Order of two Bloch levels at M in a simple cubic lattice with space group Pm3̄m

A particle in the infinite continuum has H = −∇² + V, with

V = 0.1 C₁ − 0.4 C₂
C₁ = cos(x + y) + cos(x − y) + cyclic
C₂ = cos x cos y cos z

Lengths are in units of a/2π and energies of (2πħ/a)²/2m, for a cube of side a. Reciprocal vectors G = (h, j, l) have integer entries, and |G|² = h² + j² + l².

At Bloch vector k = (1/2, 1/2, 0), sector A is even under (x, y, z) → (x, −y, z) and (x, y, −z), and odd under (−x, y, z). Sector B is even under (−x, y, z), (y, x, z) and (−x, −y, −z). Bound their lowest levels, E_A and E_B, and Δ = E_B − E_A. “+ cyclic” adds the two images, under x → y → z → x, of all the terms before it in its sum.

Bounds are rounded outwards (lower ones down, upper ones up), and each term in a sum's upper bound is rounded up. Percentages and bounds on Δ come from the printed numbers.

Term by term V ≥ −(0.1×6 + 0.4×1) = −1, and subdividing the cell proves V ≥ v = −0.601.

Sector A has symmetrized waves of kinetic energy 0.5, 1.5, 2.5, …, of which eight are needed.

function | kinetic energy t | mean square
f₁ = sin(x/2) cos(y/2) | 0.5 | 1/4
f₂ = sin(x/2) cos(y/2) cos z | 1.5 | 1/8
f₃ = sin(3x/2) cos(y/2) | 2.5 | 1/4
f₄ = sin(x/2) cos(3y/2) | 2.5 | 1/4
f₅ = sin(3x/2) cos(y/2) cos z | 3.5 | 1/8
f₆ = sin(x/2) cos(3y/2) cos z | 3.5 | 1/8
f₇ = sin(3x/2) cos(3y/2) | 4.5 | 1/4
f₈ = sin(3x/2) cos(3y/2) cos z | 5.5 | 1/8

C₁f₁ = −(1/2) f₁ + (1/2) f₃ − (1/2) f₄ + f₅ + f₆ + (1/2) f₇
C₂f₁ = −(1/4) f₂ + (1/4) f₅ − (1/4) f₆ + (1/4) f₈
Vf₁ = −0.05 f₁ + 0.1 f₂ + 0.05 f₃ − 0.05 f₄ + 0.2 f₆ + 0.05 f₇ − 0.1 f₈

So f₁ has energy θ = 0.5 − 0.05 = 0.45, and squared couplings (after normalization) w₂ = 0.1²/2 = 0.005, w₃ = 0.05² = 0.0025, w₄ = 0.05² = 0.0025, w₆ = 0.2²/2 = 0.02, w₇ = 0.05² = 0.0025 and w₈ = 0.1²/2 = 0.005. W = V − v is nonnegative with mean 0.551 in f₁, so Cauchy–Schwarz gives W ≥ |Wf₁⟩⟨Wf₁|/⟨f₁, Wf₁⟩ (Aronszajn). This rank-one term lifts the lowest level of −∇² + v from −0.101 to at least E, for any E between that and the next level, 0.899, at which Σ w/(t + v − E) ≤ 0.551²/(E + 0.101) − 0.551. At E = 0.426 the left side is 0.005/0.473 + 0.005/1.473 + 0.02/2.473 + 0.0025/3.473 + 0.005/4.473 ≤ 0.0106 + 0.0034 + 0.0081 + 0.0008 + 0.0012 = 0.0241 and the right is at least 0.025, so E_A ≥ 0.426. V averages 0 in f₆, so f₁ + u f₆ has energy (0.45 + 0.2 u + 1.75 u²)/(1 + 0.5 u²), and u = −0.065 gives E_A ≤ 0.444.

Sector B starts at t = 0.5, 1.5, 2.5, …, of which six are needed.

function | t | mean square
g₁ = cos(x/2) cos(y/2) | 0.5 | 1/4
g₂ = cos(x/2) cos(y/2) cos z | 1.5 | 1/8
g₃ = cos(3x/2) cos(y/2) + cos(x/2) cos(3y/2) | 2.5 | 1/2
g₄ = cos(3x/2) cos(y/2) cos z + cos(x/2) cos(3y/2) cos z | 3.5 | 1/4
g₅ = cos(3x/2) cos(3y/2) | 4.5 | 1/4
g₆ = cos(3x/2) cos(3y/2) cos z | 5.5 | 1/8

C₁g₁ = (1/2) g₁ + 2 g₂ + (1/2) g₃ + g₄ + (1/2) g₅
C₂g₁ = (1/4) g₂ + (1/4) g₄ + (1/4) g₆
Vg₁ = 0.05 g₁ + 0.1 g₂ + 0.05 g₃ + 0.05 g₅ − 0.1 g₆

Here θ = 0.5 + 0.05 = 0.55, and w₂ = 0.1²/2 = 0.005, w₃ = 0.05²×2 = 0.005, w₅ = 0.05² = 0.0025 and w₆ = 0.1²/2 = 0.005. Now W has mean 0.651, and E = 0.531 lies between −0.101 and 0.899. The sum is 0.005/0.368 + 0.005/1.368 + 0.0025/3.368 + 0.005/4.368 ≤ 0.0136 + 0.0037 + 0.0008 + 0.0012 = 0.0193, against 0.651²/0.632 − 0.651 ≥ 0.0195, so E_B ≥ 0.531. V averages 0.05 in g₂, so g₁ + u g₂ has energy (0.55 + 0.1 u + 0.775 u²)/(1 + 0.5 u²), and u = −0.1 gives E_B ≤ 0.546.

So far 0.087 ≤ Δ ≤ 0.12, which already puts A lower. Now let P project on a sector's n functions of least kinetic energy, listed above or not. Ritz's upper bound ignores the rest. Schur's lower bound keeps the couplings to them, but lowers V to −0.601 among them. Aronszajn's lowers W = V + 0.601 ≥ 0 to WP(PWP)⁻¹PW, and also bounds the second level, which Temple's inequality needs.

sector | n | Ritz (upper) | Schur | Aronszajn | Temple | (upper − best lower)/splitting | time
A | 1 | 0.450 | 0.426 | 0.427 | 0.369 | 21% | 5 ms
A | 4 | 0.442 | 0.431 | 0.431 | 0.412 | 10% | 4 ms
A | 9 | 0.433381 | 0.433331 | 0.433332 | 0.433061 | 0.046% | 5 ms
A | 21 | 0.4333399 | 0.4333353 | 0.4333353 | 0.4332937 | 0.0043% | 5 ms
A | 52 | 0.43333557 | 0.43333556 | 0.43333556 | 0.43333554 | 9.3×10⁻⁶% | 10 ms
B | 1 | 0.550 | 0.530 | 0.531 | 0.502 | 18% | 4 ms
B | 3 | 0.5426 | 0.5402 | 0.5402 | 0.5335 | 2.2% | 4 ms
B | 7 | 0.5405545 | 0.5405466 | 0.5405467 | 0.5405024 | 0.0073% | 4 ms
B | 16 | 0.54054786 | 0.54054717 | 0.54054717 | 0.54053972 | 0.00064% | 6 ms

Hence 0.10721160 ≤ Δ ≤ 0.10721230, and A is lower. Among all the levels at this k (uncertified), E_A is shared by bands 1 and 2 and E_B is band 4.

First-order perturbation theory gives Δ = 0.1. Second order gives 0.45 − 0.005/1 − 0.005/2 − 0.02/3 − 0.0025/4 − 0.005/5 ≈ 0.434208 for A, which is provably too high, by about 0.81% of |Δ|. For B it gives 0.55 − 0.005/1 − 0.005/2 − 0.0025/4 − 0.005/5 ≈ 0.540875, which is provably too high, by about 0.31% of |Δ|.

Against E_A ≈ 0.43333556, at n = 9 the Ritz value, 0.43338003, is 0.00004447 too high and the Schur bound, 0.43333116, is 0.00000440 too low. The omitted part of the state has mean kinetic energy 7.3 and mean potential 0.01 (uncertified), where the bound assumes −0.601. Giving every omitted function the least of their kinetic energies, 6.5, makes the Schur bound 0.43332165, which multiplies its error by 3.2. Using the floor −1 instead makes the Schur bound 0.43332781, which multiplies its error by 1.8.